The ground-state spin of Ni₁₅ as a tube of 5 stacked triangles

All 15 sites are Ni²⁺ (s = 1). H = Σ J Sᵢ·Sⱼ over 27 bonds (model values, cm⁻¹):
J = 20 on 1–4, 2–5, 3–6, 10–13, 11–14, 12–15
J = 12 on 4–7, 5–8, 6–9, 7–10, 8–11, 9–12
J = 10 on 1–2, 1–3, 2–3, 4–5, 4–6, 5–6, 7–8, 7–9, 8–9, 10–11, 10–12, 11–12, 13–14, 13–15, 14–15
Without diagonalizing, which total spin from 0 to 15 has the least energy E(S)? M is the total Sᶻ.

Bounds are rounded outwards (lower ones down, upper ones up). Differences and the percentage come from the printed bounds.

Lieb–Mattis fails on the loop 1–2–3–1, with its 3 antiferromagnetic bonds. A best collinear state turns 2, 4, 6, 8, 10, 12, 14 down and frustrates 1–3, 4–6, 7–9, 10–12, 13–15, for an energy −342 + 2×50 = −242 and |M| = 1. A matrix-product state certifies E(0) ≤ −362.83. Any sector with a lower bound above that is out.

Split H − 40M into solvable pieces, whose minima add up to a lower bound. S(A) sums the spins on the sites A, and a ⊗ b → c gives the sizes of two spins and of their sum. M′ is a piece's own M:
  20 S₁·S₄ − 20M′ is least at 1 ⊗ 1 → 0: 20×(−2) − 20×0 = −40; likewise S₂·S₅, S₃·S₆, S₁₀·S₁₃, S₁₁·S₁₄ and S₁₂·S₁₅
  10 S₄·S₇ − 10M′ is least at 1 ⊗ 1 → 0: 10×(−2) − 10×0 = −20; likewise S₅·S₈, S₆·S₉, S₇·S₁₀, S₈·S₁₁ and S₉·S₁₂
  2 S₇·S(4,10) is least at 1 ⊗ 2 → 1: 2×(−3) = −6; likewise S₈·S(5,11) and S₉·S(6,12)
  5 S(1,2,3)² − 20M′ is least at spin 1: 5×2 − 20×1 = −10; likewise S(13,14,15)²
  5 S(4,5,6)² − 10M′ is least at spin 0: 5×0 − 10×0 = 0; likewise S(10,11,12)²
  5 S(7,8,9)² − 20M′ is least at spin 1: 5×2 − 20×1 = −10
Bonds in several pieces get their full J: 10 + 2 = 12 on 4–7 (and bonds equivalent by symmetry). The pieces' fields total 2×20 = 40 on 1, 2, 3, 13, 14, 15; 20 + 2×10 = 40 on 4…12. Subtract the squares' s(s+1) terms, 150. The sum is −6×40 − 6×20 − 3×6 − 2×10 − 10 − 150 = −558, so at M = S, E(S) ≥ −558 + 40S. That reaches −362.83 at S ≈ 4.88, and excludes S ≥ 5.

A moment bound minimizes ⟨H⟩ requiring only ⟨O†O⟩ ≥ 0 for spin polynomials O of a given degree (at degree 3, scalars and vectors on connected sites), and that S² acts as S(S+1) in the moments used. Optimality adds two facts about a sector's lowest state: ⟨[H, Sᵢ·Sⱼ×Sₖ]⟩ = 0, and ⟨[O, [H, O]]⟩ ≥ 0 for O = Σ c Sᵢ·Sⱼ. Certified bounds on E(S) (costs are for S = 0), with a dash where one wasn't run:
S | multiplets | degree 1 (15 moments, <0.1 s) ≥ | degree 2 (547, 0.8 s) ≥ | + optimality (547, 1 s) ≥ | + degree 3 (2645, 13 s) ≥ | trial ≤
0 | 83,097 | −534.01 | −372.30 | −371.03 | −365.19 | −362.83
1 | 227,475 | −528.83 | −366.96 | −365.63 | −360.43 | −356.11
2 | 315,420 | −518.46 | −355.91 | – | – | –
3 | 334,425 | −502.89 | −339.08 | – | – | –
4 | 295,659 | −482.09 | −316.38 | – | – | –
The spins not listed are already excluded.

Degree 1 removes none; degree 2 removes S = 2, 3 and 4; optimality removes none; degree 3 removes S = 1. E(0) is enclosed to 2.36 cm⁻¹ (0.65% of 362.83). So the ground state has S = 0, and not the collinear 1. The lowest level of another spin lies between −360.43 + 362.83 = 2.4 and −356.11 + 365.19 = 9.08 cm⁻¹ higher.

Uncertified, symmetrized ⟨Sᵢ·Sⱼ⟩ at S = 0 in the last relaxation (trial state in brackets), for one bond of each symmetry class: −0.64 (−0.61) on 1–2, −1.61 (−1.62) on 1–4, −0.54 (−0.53) on 4–5, −1.13 (−1.10) on 4–7, −0.70 (−0.69) on 7–8.